Bottom of the lowest band, from local energies, in a body-centred tetragonal lattice with space group I4̄m2

A particle in the infinite continuum has H = −∇² + V, where

V = −0.2 C₁ + 0.3 C₂
C₁ = cos x cos z + cos y cos z
C₂ = cos x sin z − cos y sin z

The coordinates are the phases bᵢ·r of the conventional cell's reciprocal basis, so ∇² = ∂x² + ∂y² + 1.5∂z², with energies in units of ħ²b₁²/2m. Reciprocal vectors G = (h, j, l) have integer entries with h + j + l even, and |G|² = h² + j² + 1.5l². Bound the least energy E₀, which is measured from V's mean.

Bounds are rounded outwards (lower ones down, upper ones up). Percentages come from the printed numbers.

Term by term V ≥ −(0.2×2 + 0.3×2) = −1, and subdividing the cell proves V ≥ v = −0.601. To improve on E₀ ≥ −0.601, write H = (∇ + ∇S)†·(∇ + ∇S) + ε, with S real and periodic. Here ε = V + ∇²S − |∇S|² is the local energy of exp(−S). The first term is nonnegative and annihilates exp(−S), so min ε ≤ E₀ ≤ max ε (Barta).

Build S from C₁ and C₂. Each symmetrized wave C below has −∇²C = tC, so its coefficient in ∇Cᵢ·∇Cⱼ is that in CᵢCⱼ times (tᵢ + tⱼ − t)/2.

wave | t | size at most
C₁ | 2.5 | 2
C₂ | 2.5 | 2
C₃ = cos x cos y | 2 | 1
C₄ = cos 2x + cos 2y | 4 | 2
C₅ = cos 2z | 6 | 1
C₆ = cos x cos y cos 2z | 8 | 1
C₇ = cos 2x cos 2z + cos 2y cos 2z | 10 | 2
C₈ = cos 2x sin 2z − cos 2y sin 2z | 10 | 2

C₁² = 1/2 + C₃ + (1/4) C₄ + (1/2) C₅ + C₆ + (1/4) C₇, so |∇C₁|² = 5/4 + (3/2) C₃ + (1/8) C₄ − (1/4) C₅ − (3/2) C₆ − (5/8) C₇
C₁C₂ = (1/4) C₈, so ∇C₁·∇C₂ = −(5/8) C₈
C₂² = 1/2 − C₃ + (1/4) C₄ − (1/2) C₅ + C₆ − (1/4) C₇, so |∇C₂|² = 5/4 − (3/2) C₃ + (1/8) C₄ + (1/4) C₅ − (3/2) C₆ + (5/8) C₇

For S = s₁C₁ + s₂C₂, ε has mean −1.25 s₁² − 1.25 s₂², and its terms include C₁ times −0.2 − 2.5 s₁ and C₂ times 0.3 − 2.5 s₂.

The coefficients −0.08 and 0.12 would make ∇²S cancel V. Taking just that, S = −0.08 C₁ + 0.12 C₂ gives
ε = −0.026 + 0.012 C₃ − 0.0026 C₄ − 0.002 C₅ + 0.0312 C₆ − 0.005 C₇ − 0.012 C₈.
The waves add up to at most 0.08440 in size, so E₀ ≥ −0.1104.

Tuned for the true minimum, S = −0.074 C₁ + 0.11 C₂ gives
ε = −0.02197 − 0.015 C₁ + 0.025 C₂ + 0.009936 C₃ − 0.002197 C₄ − 0.001656 C₅ + 0.026364 C₆ − 0.00414 C₇ − 0.010175 C₈.
At (0, π, 0), ε ≈ −0.0726, and subdivision proves −0.0813 ≤ ε ≤ 0.051 everywhere.

Since min ε is concave in S, it can be maximized numerically, and then proved by subdivision. The listed waves join S in order of their terms' sizes in the last ε above. The shortfall is measured from the upper end of −0.0258827 ≤ E₀ ≤ −0.0258826, which Ritz's method and a Schur complement give in 738 fully symmetric functions (the ground state is positive, so it has that symmetry).

waves in S | rounded coefficients of C₁, C₂ | E₀ ≥ | relative shortfall | time
C₁ and C₂ | −0.074, 0.11 | −0.0807 | 212% | 72 ms
+ C₆, C₈ | −0.079, 0.12 | −0.0464 | 79% | 72 ms
+ C₃, C₄, C₅, C₇ | −0.079, 0.12 | −0.0279 | 7.8% | 1.8 s
+ 8 more from the previous row's ε | −0.080, 0.12 | −0.02627 | 1.5% | 4.8 s
+ 16 more from the previous row's ε | −0.080, 0.12 | −0.025905 | 0.087% | 1.1 s

Add one wave to C₁ and C₂ and optimize again. C₃ with a rounded coefficient of 0.011 gives E₀ ≥ −0.0589 (removing 40% of the shortfall), C₄ with −0.0032 gives −0.0555 (46%), C₅ with −0.0037 gives −0.0591 (39%), C₆ with 0.0042 gives −0.0502 (56%) and C₇ with −0.0011 gives −0.0594 (39%). C₈ removes little or nothing.

Second-order perturbation theory gives −0.2²×(1/2)/2.5 − 0.3²×(1/2)/2.5 ≈ −0.02600, which is provably too low, by about 0.45% of |E₀|.